Quenched free energy of a disordered Blume–Capel chain

An infinite chain has spins σ = 0, ±1. A step adds a spin, with weight x^(1 + σσ′) for its bond, times u if it is ±1 or v if it is 0. Steps are independently of type A with (u, v) = (4, 3), B with (u, v) = (6, 4) or C with (u, v) = (2, 6), with probabilities 1/2, 1/4 and 1/4, and x = 2 throughout. Bound γ = lim ⟨ln Z⟩/N = −βf per step.

Bounds are rounded outwards (lower ones down, upper ones up), as are the least and greatest ratios below. Gaps come from the printed numbers.

The state is the last spin, ±1 or 0. From the old state (row) to the new (column), the transfer matrices are A = [20 6; 16 6], B = [30 8; 24 8] and C = [10 12; 8 12].

By Jensen, averaging Z itself bounds γ from above: (1/2)A + (1/4)B + (1/4)C = [20 8; 16 8] has the characteristic polynomial λ² − 28λ + 32 and top eigenvalue 14 + 2√41 ≈ 26.8062, so γ ≤ 3.2887. Multiplying each type's matrix by some c > 0 only adds ⟨ln c⟩ to γ, but can improve this annealed bound (Morita). Annealing shifts the types' frequencies to 0.467, 0.342 and 0.191, and c = (6, 4, 7) counters that. It gives [215 94; 172 94]/2, with eigenvalue (309 + √79313)/4 ≈ 147.6564, and subtracting (1/2) ln 6 + (1/4) ln 4 + (1/4) ln 7 leaves γ ≤ 3.2660. Such weights on runs of 2 and 3 steps give 3.2657965 and 3.2657965. From below, ln Z is convex in the entries' logarithms, so each entry may be replaced by its geometric mean: [18.612 7.6673; 14.890 7.6673] has eigenvalue 25.1443, and γ ≥ 3.2246.

End the product of matrices with the column e = (4, 3), which doesn't change γ. A step M after the k steps W multiplies Z by a weighted mean of the ratios of WMe's components to We's, whatever came earlier. So the mean logarithms of the least and greatest ratio bound γ.
k = 0: Ae = (98, 82): 49/2 to 82/3; Be = (144, 120): 36 to 40; Ce = (76, 68): 19 to 68/3. So (1/2) ln(49/2) + (1/4) ln 36 + (1/4) ln 19 ≤ γ ≤ (1/2) ln(82/3) + (1/4) ln 40 + (1/4) ln(68/3), or 3.231 ≤ γ ≤ 3.357.
k = 1: AAe = (2452, 2060): 1226/49 to 1030/41; ABe = (3600, 3024): 1800/49 to 1512/41; ACe = (1928, 1624): 964/49 to 812/41; BAe = (3596, 3008): 899/36 to 376/15; BBe = (5280, 4416): 110/3 to 184/5; BCe = (2824, 2368): 353/18 to 296/15; CAe = (1964, 1768): 491/19 to 26; CBe = (2880, 2592): 720/19 to 648/17; CCe = (1576, 1424): 394/19 to 356/17. So 3.2643 ≤ γ ≤ 3.2695.
k = 2: AAAe = (61400, 51592): 25.040 to 25.045; AABe = (90144, 75744): 36.763 to 36.769; AACe = (48304, 40592): 19.699 to 19.705; ABAe = (89968, 75584): 24.991 to 24.995; ABBe = (132096, 110976): 2752/75 to 2312/63; ABCe = (70688, 59392): 19.635 to 19.641; ACAe = (49888, 42032): 25.875 to 25.882; ACBe = (73152, 61632): 37.941 to 37.951; ACCe = (40064, 33760): 20.780 to 20.789; BAAe = (90040, 75328): 25.038 to 1177/47; BABe = (132192, 110592): 36.760 to 1728/47; BACe = (70832, 59264): 19.697 to 926/47; BBAe = (131944, 110368): 24.989 to 24.993; BBBe = (193728, 162048): 2018/55 to 844/23; BBCe = (103664, 86720): 589/30 to 1355/69; BCAe = (73064, 61280): 25.872 to 1915/74; BCBe = (107136, 89856): 37.937 to 1404/37; BCCe = (58672, 49216): 20.776 to 769/37; CAAe = (49240, 44336): 25.071 to 326/13; CABe = (72288, 65088): 36.806 to 36.815; CACe = (38768, 34912): 19.739 to 19.747; CBAe = (72056, 64864): 25.019 to 2027/81; CBBe = (105792, 95232): 551/15 to 992/27; CBCe = (56656, 51008): 19.672 to 1594/81; CCAe = (40856, 36928): 25.923 to 2308/89; CCBe = (59904, 54144): 38.010 to 3384/89; CCCe = (32848, 29696): 20.842 to 1856/89. The unrounded ratios give 3.26573 ≤ γ ≤ 3.26596.

Gaps are relative to the plain annealed bound's excess over the last row's midpoint, 0.0229.
k | sequences | γ ≥ | γ ≤ | gap | time
2 | 27 | 3.26573 | 3.26596 | 1.0% | <0.01 s
3 | 81 | 3.2657937 | 3.2658030 | 0.041% | <0.01 s
4 | 243 | 3.26579629 | 3.26579669 | 0.0017% | <0.01 s
5 | 729 | 3.265796399 | 3.265796417 | 7.9×10⁻⁵% | <0.01 s

The periodic chain ABCA grows at 3.2642 per step, below γ. Long pure stretches, with eigenvalues 13 + √145, 19 + √313 and 11 + √97, give 3.2702, above γ.